Sharing out the kinetic energy in H₈⁷⁺ as a piece of the simple cubic lattice

Nuclei 1–8, each of charge 1, are fixed at (0,0,1), (1,0,0), (1,0,1), (1,1,1), (2,0,1), (2,1,0), (2,1,1) and (3,1,1), in units of 0.8. An electron in ℝ³, at distances r₁, …, r₈ from them, has H = −½Δ − 1/r₁ − … − 1/r₈ in atomic units. How well do fragments of fewer than 8 nuclei bound its ground energy E from below?

Bounds are rounded outwards (lower ones down, upper ones up). Gaps, and the percentages of them closed, come from the printed bounds.

The point group C₂ makes the sites within {1,8}, {2,6}, {3,7} and {4,5} equivalent. The distances are
site | to 1 | to 2 | to 3 | to 4 | to 5 | to 6 | to 7 | to 8
1 | 0 | 1.13 | 0.8 | 1.13 | 1.6 | 1.96 | 1.79 | 2.53
2 | 1.13 | 0 | 0.8 | 1.13 | 1.13 | 1.13 | 1.39 | 1.96
3 | 0.8 | 0.8 | 0 | 0.8 | 0.8 | 1.39 | 1.13 | 1.79
4 | 1.13 | 1.13 | 0.8 | 0 | 1.13 | 1.13 | 0.8 | 1.6

If H is an average of Hamiltonians with charges on fewer sites, E is at least the average of their ground energies, since H's ground state is a trial state for each of these fragments. If each fragment's weight is shared among its images under C₂, it's enough to match the total charges 2 on {1,8}, 2 on {2,6}, 2 on {3,7} and 2 on {4,5}. Single atoms do best with charge 8 each and the weights 1/4, 1/4, 1/4 and 1/4, which gives E ≥ −32. For more sites, a search with linear programs picks weights, and charges in steps of 0.5. Beyond pairs it skips some sets of sites, favouring the most spread out. Pairs are certified in spheroidal coordinates, larger fragments by Birman–Schwinger.

With nearest-neighbour pairs:
−½Δ − 6/r₁ − 2/r₃ (sites 0.8 apart) ≥ −20.53, weight 1/3
−½Δ − 6/r₂ − 2/r₃ (sites 0.8 apart) ≥ −20.53, weight 1/3
−½Δ − 2/r₃ − 6/r₄ (sites 0.8 apart) ≥ −20.53, weight 1/3
The charges add up: (1/3)(6) = 2 on {1,8}; (1/3)(6) = 2 on {2,6}; (1/3)(2) + (1/3)(2) + (1/3)(2) = 2 on {3,7}; (1/3)(6) = 2 on {4,5}. So E ≥ −(1/3)(20.53) − (1/3)(20.53) − (1/3)(20.53) ≥ −20.53.

With all pairs:
−½Δ − 4/r₁ − 4/r₅ (sites 1.6 apart) ≥ −10.65, weight 1/2
−½Δ − 4/r₂ − 4/r₇ (sites 1.39 apart) ≥ −11.16, weight 1/2
The charges add up: (1/2)(4) = 2 on {1,8}; (1/2)(4) = 2 on {2,6}; (1/2)(4) = 2 on {3,7}; (1/2)(4) = 2 on {4,5}. So E ≥ −(1/2)(10.65) − (1/2)(11.16) ≥ −10.91.

With triples:
−½Δ − 2.5/r₁ − 2.5/r₂ − 3/r₇ (sites 1.13, 1.79, 1.39 apart) ≥ −8.20, weight 100/491
−½Δ − 3/r₁ − 2.5/r₄ − 3/r₅ (sites 1.13, 1.6, 1.13 apart) ≥ −9.44, weight 78/491
−½Δ − 3/r₁ − 2.5/r₅ − 2.5/r₆ (sites 1.6, 1.96, 1.13 apart) ≥ −7.80, weight 166/491
−½Δ − 2/r₂ − 2.5/r₃ − 3/r₇ (sites 0.8, 1.39, 1.13 apart) ≥ −8.95, weight 124/491
−½Δ − 3/r₂ − 3/r₄ − 3/r₅ (sites 1.13, 1.13, 1.13 apart) ≥ −11.00, weight 23/491
The charges add up: (100/491)(2.5) + (78/491)(3) + (166/491)(3) = 2 on {1,8}; (100/491)(2.5) + (166/491)(2.5) + (124/491)(2) + (23/491)(3) = 2 on {2,6}; (100/491)(3) + (124/491)(5.5) = 2 on {3,7}; (78/491)(5.5) + (166/491)(2.5) + (23/491)(6) = 2 on {4,5}. So E ≥ −(100/491)(8.20) − (78/491)(9.44) − (166/491)(7.80) − (124/491)(8.95) − (23/491)(11.00) ≥ −8.59.

With quadruples:
−½Δ − 2/r₁ − 2/r₃ − 2/r₆ − 2/r₇ (sites 0.8, 1.96, 1.79, 1.39, 1.13, 0.8 apart) ≥ −8.13, weight 1/2
−½Δ − 2/r₁ − 2/r₄ − 2/r₅ − 2/r₆ (sites 1.13, 1.6, 1.96, 1.13, 1.13, 1.13 apart) ≥ −7.86, weight 1/2
The charges add up: (1/2)(2) + (1/2)(2) = 2 on {1,8}; (1/2)(2) + (1/2)(2) = 2 on {2,6}; (1/2)(4) = 2 on {3,7}; (1/2)(4) = 2 on {4,5}. So E ≥ −(1/2)(8.13) − (1/2)(7.86) ≥ −8.00.

All 8 nuclei together, with 9 Sturmian shells each, give −7.5523 ≤ E ≤ −7.5439 in 1.1 s. Gaps are measured from −7.5439.
fragments | site sets tried | lower | gap/(−E) | previous gap closed | added time
atoms | 4 | −32 | 324% | – | –
nearest-neighbour pairs | 3 | −20.53 | 172% | 47% | 0.3 s
all pairs | 14 | −10.91 | 45% | 74% | 0.6 s
triples | 16 | −8.59 | 14% | 69% | 32 s
quadruples | 13 | −8.00 | 6.0% | 56% | 33 s

By weight, the chosen pairs are 1.50 apart, against 1.24 over all 28 pairs. Searching again without one pair and its equivalents takes −10.91 to −11.08 for {2,7} and −10.91 for {1,5}. The pair bound lets each fragment choose its own state, with these uncertified moments:
state | ⟨−½Δ⟩ | ⟨1/r⟩ at 1,8 | ⟨1/r⟩ at 2,6 | ⟨1/r⟩ at 3,7 | ⟨1/r⟩ at 4,5
{1,5}, charges 4, 4 | 7.45 | 2.26 | – | – | 2.26
{2,7}, charges 4, 4 | 7.20 | – | 2.29 | 2.29 | –
all 8 | 1.9 | 0.816 | 1.12 | 1.43 | 1.37
On average they pay 7.33 of kinetic energy for 18.2 of attraction, where the real state pays 1.9 for 9.4.

The nuclei repel by at least 24.95, so the −20.53 from nearest-neighbour pairs, unlike the atoms' bound, puts this geometry above −0.5, the energy of hydrogen and 7 distant bare nuclei.